Positive kernels for the spin-½ chain with Heisenberg couplings 1/r² and short-range Ising bonds

Each site n ∈ ℤ has a spin Sₙ of length ½ (ħ = 1), and

H = Σₙ Σᵣ J(r) Sₙ·Sₙ₊ᵣ + Σₙ [SᶻₙSᶻₙ₊₁],

with J(r) = 1/r² for every r ≥ 1. Bound the ground-state energy per site, e, with no cut-off on the range.

Bounds are rounded outwards (lower ones down, upper ones up), and each term of a lower bound, such as the self-energy, is rounded down. Gaps and percentages come from the printed numbers.

For a block of ℓ adjacent spins with total spin T, let Q(ℓ) = T² ≥ 0. Summed over positions, it holds each pair at distance r < ℓ with weight 2(ℓ − r), and each Sₙ² with weight ℓ. Since J = 1, 1/4, 1/9, 1/16, 1/25, 1/36, … is convex, the numbers a(ℓ) = [J(ℓ − 1) − 2J(ℓ) + J(ℓ + 1)]/2 are positive: a(4) = 47/3600, a(5) = 37/7200, a(6) ≈ 0.00243, a(7) ≈ 0.00129, …. Per site, the sum of a(ℓ)Q(ℓ) over ℓ ≥ 4 is ½G(0) Sₙ² + Σᵣ G(r) Sₙ·Sₙ₊ᵣ, where G equals J for r ≥ 3 and continues inwards along a straight line, G(2) = 23/144, G(1) = 5/24 and G(0) = 37/144. G is called a positive kernel because this operator is nonnegative. Odd blocks have half-integer spin and Q ≥ 3/4, so it is even at least (3/4)[a(5) + a(7) + …] ≥ 0.0055.

Taking that operator out of H leaves J − G = 19/24 at r = 1 and 13/144 at r = 2, the short-range terms, and the self-energy −(37/288) Sₙ² = −37/384. Apart from that constant, this is the sum of the translates of

K = (19/48) (S₁·S₂ + S₂·S₃) + (13/144) S₁·S₃ + (1/2) (Sᶻ₁Sᶻ₂ + Sᶻ₂Sᶻ₃),

and so at least K's lowest level per site. The sectors of K begin at −0.5599 for total Sᶻ = ±½ (3 states) and 271/576 ≈ 0.470 for ±3/2 (1). So e ≥ −0.5599 − 0.0964 + 0.0055 = −0.6508.

A matrix-product state of bond dimension 24, with blocks of over 49 spins bounded piecewise by Cauchy–Schwarz, gives e ≤ −0.580. It has ⟨Q(4)⟩ = 0.91, ⟨Q(5)⟩ = 1.16, ⟨Q(6)⟩ = 1.13, ⟨Q(7)⟩ = 1.36 and ⟨Q(12)⟩ = 1.73. Its Σ a(ℓ)[⟨Q(ℓ)⟩ − min Q(ℓ)] over 4 ≤ ℓ ≤ 49 is 0.0208, which is 29% of the gap from −0.580 down to −0.6508.

Using only blocks with ℓ ≥ 6 gives G(0), …, G(4) ≈ 0.1011, 0.0889, 0.0767, 0.0644, 0.0522, so J − G ≈ 0.9111, 0.1733, 0.0467, 0.0103. Sharing each remaining term unevenly among its copies on five spins gives

K = 0.15 S₁·S₂ + 0.30555 S₂·S₃ + 0.30555 S₃·S₄ + 0.15 S₄·S₅ + 0.05 S₁·S₃ + 0.0733 S₂·S₄ + 0.05 S₃·S₅ + 0.02335 S₁·S₄ + 0.02335 S₂·S₅ + 0.0103 S₁·S₅ + 0.1 Sᶻ₁Sᶻ₂ + 0.4 Sᶻ₂Sᶻ₃ + 0.4 Sᶻ₃Sᶻ₄ + 0.1 Sᶻ₄Sᶻ₅.

The sectors of K begin at −0.5752 for total Sᶻ = ±½, −0.341 for ±3/2 and 0.53535 for ±5/2. So e ≥ −0.5752 − 0.0380 (self-energy) + 0.0016 (odd blocks) − 0.0001 (rounding of the couplings) = −0.6117.

Below, couplings that fit in a cluster are bounded by minimizing over density matrices with equal left and right marginals. The longer ones are each set to their least value, −0.75 J(r), or absorbed in a kernel that equals J at those distances. It is the straight line, or an optimized one that may hold any squares of weighted sums of 25 adjacent spins and reweight the odd blocks. A gap is the distance to −0.580 as a fraction of |e| ≈ 0.580.

spins | ΣJ beyond the cluster | bond by bond | gap | straight line | gap | optimized | gap | its time
3 | 0.39 | −0.917 | 58% | −0.6507 | 12% | −0.649 | 12% | 0.1 s
4 | 0.28 | −0.888 | 53% | −0.649 | 12% | −0.648 | 12% | 0.1 s
5 | 0.22 | −0.768 | 32% | −0.611 | 5.3% | −0.610 | 5.2% | 0.2 s
6 | 0.18 | −0.756 | 30% | −0.610 | 5.2% | −0.610 | 5.2% | 0.2 s
7 | 0.15 | −0.708 | 22% | −0.597 | 2.9% | −0.597 | 2.9% | 0.4 s
8 | 0.13 | −0.702 | 21% | −0.597 | 2.9% | −0.597 | 2.9% | 3 s

Altogether −0.597 ≤ e ≤ −0.580. The lower bound comes from the table's optimized entry for eight spins, by a separate certificate that is not printed. On eight spins the optimized kernel leaves a gap of 0.017, 7.2 times smaller than the 0.122 from bounding far bonds one by one. The kernels there, and the uncertified means of Sₙ·Sₙ₊ᵣ, are:

r | J | straight-line G | optimized G | mean with the optimized G | in the trial state
0 | – | 0.042 | 0.042 | – | –
1 | 1.0 | 0.039 | 0.039 | −0.438 | −0.423
2 | 0.25 | 0.035 | 0.036 | 0.203 | 0.198
3 | 0.11 | 0.032 | 0.033 | −0.194 | −0.171
4 | 0.063 | 0.029 | 0.030 | 0.163 | 0.144
5 | 0.040 | 0.025 | 0.026 | −0.194 | −0.137
6 | 0.028 | 0.022 | 0.023 | 0.203 | 0.128
7 | 0.020 | 0.019 | 0.020 | −0.438 | −0.126